Random isotopes in a harmonic square–octagon lattice: the zero-point energy

Atoms of mass 1 on the infinite square–octagon lattice (the 4.8.8 tiling, whose squares are joined by link bonds) have one displacement x each. A site has 2 square bonds and 1 link bond. A bond costs ½K(x_i − x_j)², with K = 2 (square) and 1 (link). Independently, with probability 2/3, each atom has its mass multiplied by 1/4.
Bound the quantum ground-state energy per atom, e, with ħ = 1.

Bounds and ranges, including those in percent, are rounded outwards (lower ends down, upper ends up). Gaps and other percentages come from the printed bounds.

Let ξ = 1 or 4 be the factor on an atom's inverse mass, so that ξ_k = ⟨ξᵏ⟩ = 3, 11, 43, 171, 683. With D the force-constant matrix in mass-weighted coordinates, e = ½ tr √D per atom. This is 1.04461 to 1.04467 if every ξ = 1, and 2.08923 to 2.08934 if every ξ = 4. It is jointly concave in the ξ's and, as a trace norm, jointly convex in their square roots. By Jensen's inequality, the uniform crystal with ξ = 3 gives e ≤ 1.8095, and that with ξ = 25/9 = ⟨√ξ⟩² gives e ≥ 1.7410. The latter is also the energy of two pure domains, up to rounding.

At most μ₀ = 1 mode per atom can have ω > 0. The moments μ_k = tr Dᵏ per atom are sums over closed walks on the atoms. Staying has the weight 5/m, and stepping along a bond −K/m. Using one atom j times brings a factor ξ_j:
μ₁ = 5ξ₁ = 15
μ₂ = 25ξ₂ + 9ξ₁² = 356
μ₃ = 125ξ₃ + 135ξ₁ξ₂ = 9830
μ₄ = 625ξ₄ + 900ξ₁ξ₃ + 483ξ₂² + 96ξ₁²ξ₂ + 32ξ₁⁴ = 293514
μ₅ = 3125ξ₅ + 5625ξ₁ξ₄ + 6450ξ₂ξ₃ + 1200ξ₁²ξ₃ + 1200ξ₁ξ₂² + 800ξ₁³ξ₂ = 9208450

Now 2e sums ω over the modes, and μ_k sums ω²ᵏ. By Hölder's inequality, e ≤ ½√(μ₀μ₁) ≤ 1.9365 and e ≥ ½√(μ₁³/μ₂) ≥ 1.5395. Polynomials that are nonnegative for ω ≥ 0 and have no odd power beyond ω, summed over the modes, do better:
(ω − 3)²(ω − 5)²(ω² + 16ω + 79) = ω⁶ − 83ω⁴ + 3811ω² − 15360ω + 17775 ≥ 0, so 30720e ≤ 17775μ₀ + 3811μ₁ − 83μ₂ + μ₃, or e ≤ 1.7976.
ω(ω − 4)²(ω − 6)²(31ω³ + 620ω² + 4444ω + 12000) = 31ω⁸ − 3368ω⁶ + 137968ω⁴ − 3200256ω² + 6912000ω ≥ 0, so 13824000e ≥ 3200256μ₁ − 137968μ₂ + 3368μ₃ − 31μ₄, or e ≥ 1.6562.

Such polynomials with n double roots need the moments up to μ_2n, and the best roots are Gauss nodes. The moments are exact, from an expansion in the fluctuations of ξ with the listed number of terms.
n | μ_2n/μ_(2n−1) | terms | e ≥ | e ≤ | gap/upper bound | seconds from n − 1 to n
2 | 29.9 | 119 | 1.667 | 1.789 | 6.8% | 0.003
3 | 32.5 | 503 | 1.710 | 1.763 | 3.0% | 0.004
4 | 33.9 | 2009 | 1.7258 | 1.7550 | 1.7% | 0.008
5 | 34.7 | 7647 | 1.7353 | 1.7517 | 0.94% | 0.02
6 | 35.3 | 28675 | 1.7398 | 1.7502 | 0.59% | 0.08
8 | 36.0 | 387062 | 1.7443 | 1.7491 | 0.27% | 2
9 | 36.3 | 1401095 | 1.7451 | 1.7488 | 0.21% | 7
In all, 1.7451 ≤ e ≤ 1.7488.

The random mixture lies 0.2% to 0.5% above two pure domains, so zero-point motion strictly favours demixing. At other probabilities, with n = 8 or the domains for the lower bound:
probability | μ₁ | μ₂ | e ≥ | e ≤ | excess over domains
0.1 | 6.5 | 77.71 | 1.1490 (domains) | 1.1531 | at most 0.36%
0.25 | 8.75 | 146.3125 | 1.3069 | 1.3127 | 0.08% to 0.54%
0.5 | 12.5 | 268.75 | 1.5704 | 1.5758 | 0.2% to 0.6%
0.75 | 16.25 | 401.3125 | 1.8308 | 1.8351 | 0.1% to 0.4%
0.9 | 18.5 | 485.71 | 1.9852 | 1.9886 | 0.01% to 0.20%